Spectral gap of wires joined as a wheel with seven spokes

The wires are AB, AC, AD, AE, AF, AG, AH, BC, BH, CD, DE, EF, FG, GH of length 1. The Hamiltonian is −d²/dx², with ψ continuous and outgoing slopes that add up to zero at each vertex, so λ₁ = 0. Bound the gap λ₂. How far does it fall when a wire is cut at its midpoint?

Bounds are rounded outwards (lower ones down, upper ones up). Percentages and ratios come from the printed bounds.

No single cut disconnects the graph, so rearrangement compares it with a ring of the same length 14: λ₂ ≥ π²/49 ≥ 0.201.

From above, take ψ linear on each wire, with A = 0, B = 0, C = 7, D = 9, E = 4, F = −4, G = −9, H = −7.

wire | ℓ | ∫ψ′² | ∫ψ | ∫ψ²
AB | 1 | 0 | 0 | 0
AC | 1 | 49 | 7/2 | 49/3
AD | 1 | 81 | 9/2 | 27
AE | 1 | 16 | 2 | 16/3
AF | 1 | 16 | −2 | 16/3
AG | 1 | 81 | −9/2 | 27
AH | 1 | 49 | −7/2 | 49/3
BC | 1 | 49 | 7/2 | 49/3
BH | 1 | 49 | −7/2 | 49/3
CD | 1 | 4 | 8 | 193/3
DE | 1 | 25 | 13/2 | 133/3
EF | 1 | 64 | 0 | 16/3
FG | 1 | 25 | −13/2 | 133/3
GH | 1 | 4 | −8 | 193/3
all | 14 | 512 | 0 | 1058/3

Its mean is zero, so λ₂ ≤ 512/(1058/3) = 768/529 ≤ 1.452.

On all such functions, ∫ψ′² − 1.44∫ψ² has the diagonal (3.64, 1.56, 1.56, 1.56, 1.56, 1.56, 1.56, 1.56) and the off-diagonals −1.24 for ℓ = 1. Of its pivots 3.64, 1.14, −1.29, 5.00, 1.82, 0.967, 0.076, 0.048, one is negative, so these functions' gap exceeds 1.44. The rest of a general ψ vanishes at the vertices, adds its energy without a cross term, and costs at least π². By Cauchy–Schwarz, 1/λ₂ ≤ 1/1.44 + 1/π², so λ₂ ≥ 1.256. Dividing the wires into equal elements, the same two arguments give:

length | nodes | lower | upper | width/upper | time
1 | 8 | 1.26 | 1.46 | 14% | 1 ms
1/2 | 22 | 1.296 | 1.341 | 3.4% | 1 ms
1/4 | 50 | 1.302 | 1.314 | 0.91% | 2 ms
1/8 | 106 | 1.3039 | 1.3067 | 0.21% | 7 ms

On a wire of length ℓ, a solution of energy k² is fixed by its end values, which allows an exact count. The number of levels below k² is Σ⌊kℓ/π⌋ plus the number of negative Gaussian pivots of the vertex matrix with diagonal Σ cot kℓ and off-diagonals −1/sin kℓ.

Here every kℓ is below π, so only the pivots count.

k | pivots, A to H | count
1.1421 | 3.20, 0.993, −1.20, 4.30, 1.58, 0.828, 0.00048, 0.00030 | 1
1.1422 | 3.20, 0.993, −1.21, 4.30, 1.58, 0.827, −0.0012, −0.00075 | 3

The count alone gives 1.30439 ≤ λ₂ ≤ 1.30463, and its lower bound is 6.5 times the first one.

A cut only removes a constraint, so it cannot raise λ₂. The same count is repeated for each wire.

cut | trial ψ at its vertices | new λ₂ ≥ | new λ₂ ≤ | change of midpoint
AD | 0, 9 | 0.90672 | 0.90673 | −30%
AG | 0, −9 | 0.90672 | 0.90673 | −30%
EF | 4, −4 | 0.85837 | 0.85838 | −34%
AC | 0, 7 | 0.90672 | 0.90673 | −30%
AH | 0, −7 | 0.90672 | 0.90673 | −30%
BC | 0, 7 | 0.85837 | 0.85838 | −34%
BH | 0, −7 | 0.85837 | 0.85838 | −34%
DE | 9, 4 | 0.85837 | 0.85838 | −34%
FG | −4, −9 | 0.85837 | 0.85838 | −34%
AE | 0, 4 | 0.90672 | 0.90673 | −30%
AF | 0, −4 | 0.90672 | 0.90673 | −30%
CD | 7, 9 | 0.85837 | 0.85838 | −34%
GH | −9, −7 | 0.85837 | 0.85838 | −34%
AB | 0, 0 | 0.90672 | 0.90673 | −30%

Among these, the largest fall is 34%, for EF, BC, BH, DE, FG, CD or GH.